Casimir bounds for Mn₁₆ as a 4×4 grid

Sites 1, 4, 13, 16 are Mn²⁺ (s = 5/2); sites 2, 3, 5…12, 14, 15 are Mn³⁺ (s = 2). H = Σ J Sᵢ·Sⱼ over 24 bonds (model values, cm⁻¹):
J = 10 on 2–3, 2–6, 3–7, 5–6, 5–9, 6–7, 6–10, 7–8, 7–11, 8–12, 9–10, 10–11, 10–14, 11–12, 11–15, 14–15
J = 2 on 1–2, 1–5, 3–4, 4–8, 9–13, 12–16, 13–14, 15–16
Bound E₀, the lowest of its 3.2×10¹¹ energies, by splitting H into solvable pieces.

Bounds, including those in the coupled state's steps, are rounded outwards (lower ones down, upper ones up). Gaps, the slack and its shares come from the printed numbers.

If H is a sum of pieces, E₀ is at least the sum of their lowest eigenvalues. S(A) sums the spins on the sites A, so S(A)² = Σ s(s+1) + 2Σ Sᵢ·Sⱼ. Two such spins of sizes a and b, coupled to c (written a ⊗ b → c), have S(A)·S(B) = [c(c+1) − a(a+1) − b(b+1)]/2. Images are under the 8 symmetries generated by (1 4)(2 3)(5 8)(6 7)(9 12)(10 11)(13 16)(14 15) and (2 5)(3 9)(4 13)(7 10)(8 14)(12 15).

Minimizing each bond, E₀ ≥ −8×2×2×(5/2 + 1) − 16×10×2×(2 + 1) = −1072. That would need S₆·S(2,5,7,10) = −4×6 = −24, below its minimum −18.

A star is a site with some of its neighbours. A linear program shares the couplings among stars:
  5 S₆·S(2,5,7,10) ≥ −5×2×(8 + 1) = −90; likewise S₇·S(3,6,8,11), S₁₀·S(6,9,11,14) and S₁₁·S(7,10,12,15)
  2 S₂·S(1,3,6) ≥ −2×2×(13/2 + 1) = −30 [8 images]
  3 S₂·S(3,6) ≥ −3×2×(4 + 1) = −30 [8 images]
Pairs in several pieces get their full J: 2×3 + 2×2 = 10 on 2–3; 5 + 3 + 2 = 10 on 2–6; 2×5 = 10 on 6–7 (and pairs equivalent by symmetry). So E₀ ≥ −4×90 − 8×30 − 8×30 = −840. Bicliques such as S(1,6)·S(2,5) gain nothing.

Any state's mean energy bounds E₀ from above. A collinear state with 2, 4, 5, 7, 10, 12, 13, 15 down satisfies every bond and gives −16×40 − 8×10 = −720. In a coupled state Sᵢ acts as gᵢS(A) (projection theorem), with g = 1 at first. Joining A to B adds the energy K times the product S(A)·S(B), where K = Σ J gᵢgⱼ over the bonds between them:
  Align S(1,3,6,16) to 9: g = 2/9 for s = 2 and 5/18 for s = 5/2.
  Align S(4,7,12,13) to 9: g = 2/9 for s = 2 and 5/18 for s = 5/2.
  Align S(10,15) to 4: g = 1/2.
  Align S(11,14) to 4: g = 1/2.
  S(1,3,6,16) with S₂, 9 ⊗ 2 → 7: product (56 − 90 − 6)/2 = −20, K = 2×(5/18) + 2×10×(2/9) = 5, energy −100; g scales by (90 − 20)/56 = 5/4 and −1/4.
  S(1,2,3,6,16) with S₉, 7 ⊗ 2 → 9: product (90 − 56 − 6)/2 = 14, K = 0, energy 0; g scales by (56 + 14)/90 = 7/9 and 2/9.
  S(1,2,3,6,9,16) with S₅, 9 ⊗ 2 → 7: product (56 − 90 − 6)/2 = −20, K = 2×(175/648) + 10×(35/162) + 10×(2/9) = 1595/324, energy −7975/81; g scales by (90 − 20)/56 = 5/4 and −1/4.
  S(1,2,3,5,6,9,16) with S(11,14), 7 ⊗ 4 → 11: product (132 − 56 − 20)/2 = 28, K = 0, energy 0; g scales by (56 + 28)/132 = 7/11 and 4/11.
  S(4,7,12,13) with S₈, 9 ⊗ 2 → 7: product (56 − 90 − 6)/2 = −20, K = 2×(5/18) + 2×10×(2/9) = 5, energy −100; g scales by (90 − 20)/56 = 5/4 and −1/4.
  S(4,7,8,12,13) with S(10,15), 7 ⊗ 4 → 11: product (132 − 56 − 20)/2 = 28, K = 0, energy 0; g scales by (56 + 28)/132 = 7/11 and 4/11.
  S(1,2,3,5,6,9,11,14,16) with S(4,7,8,10,12,13,15), 11 ⊗ 11 → 0: product (0 − 132 − 132)/2 = −132, K > 3.59502, energy < −474.54.
So E₀ ≤ −2×100 − 7975/81 − 474.54 < −772.99, with S = 0.

method | certified E₀ | relative gap to −801.78
24 bonds | ≥ −1072.00 | 34%
+ 80 stars | ≥ −840.00 | 4.8%
+ 9 bicliques | ≥ −840.00 | 4.8%
+ mixtures of S(A)², S(B)², S(A)·S(B) on pairs, ≤ 6 connected sites, stars or bicliques (0.3 s) | ≥ −840.00 | 4.8%
SDP, ⟨O†O⟩ ≥ 0 for O linear in the spins (21 moments, <0.1 s) | ≥ −1075.94 | 34%
SDP, O quadratic (997 moments, 3 s) | ≥ −803.39 | 0.20%
collinear | ≤ −720.00 | 10%
coupled | ≤ −772.99 | 3.6%
matrix-product state (80 multiplets kept, S = 0, 9 s) | ≤ −801.78 | 0

Uncertified ⟨Sᵢ·Sⱼ⟩, averaged over images, in the matrix-product state (coupled state in brackets): −5.23 (−5.27) on 1–2, −4.81 (−4.42) on 2–3, −4.45 (−4.30) on 2–6, −4.24 (−4.19) on 6–7. The last split's slack, −801.78 + 840 = 38.22, divides among its pieces by how far their means in that state (from unrounded correlations) exceed their minima:
piece | mean | minimum | share with images
3 S₂·S(3,6) | −27.78 | −30 | 46%
5 S₆·S(2,5,7,10) | −86.9 | −90 | 32%
2 S₂·S(1,3,6) | −28.99 | −30 | 21%
Rounding makes the shares total 99%.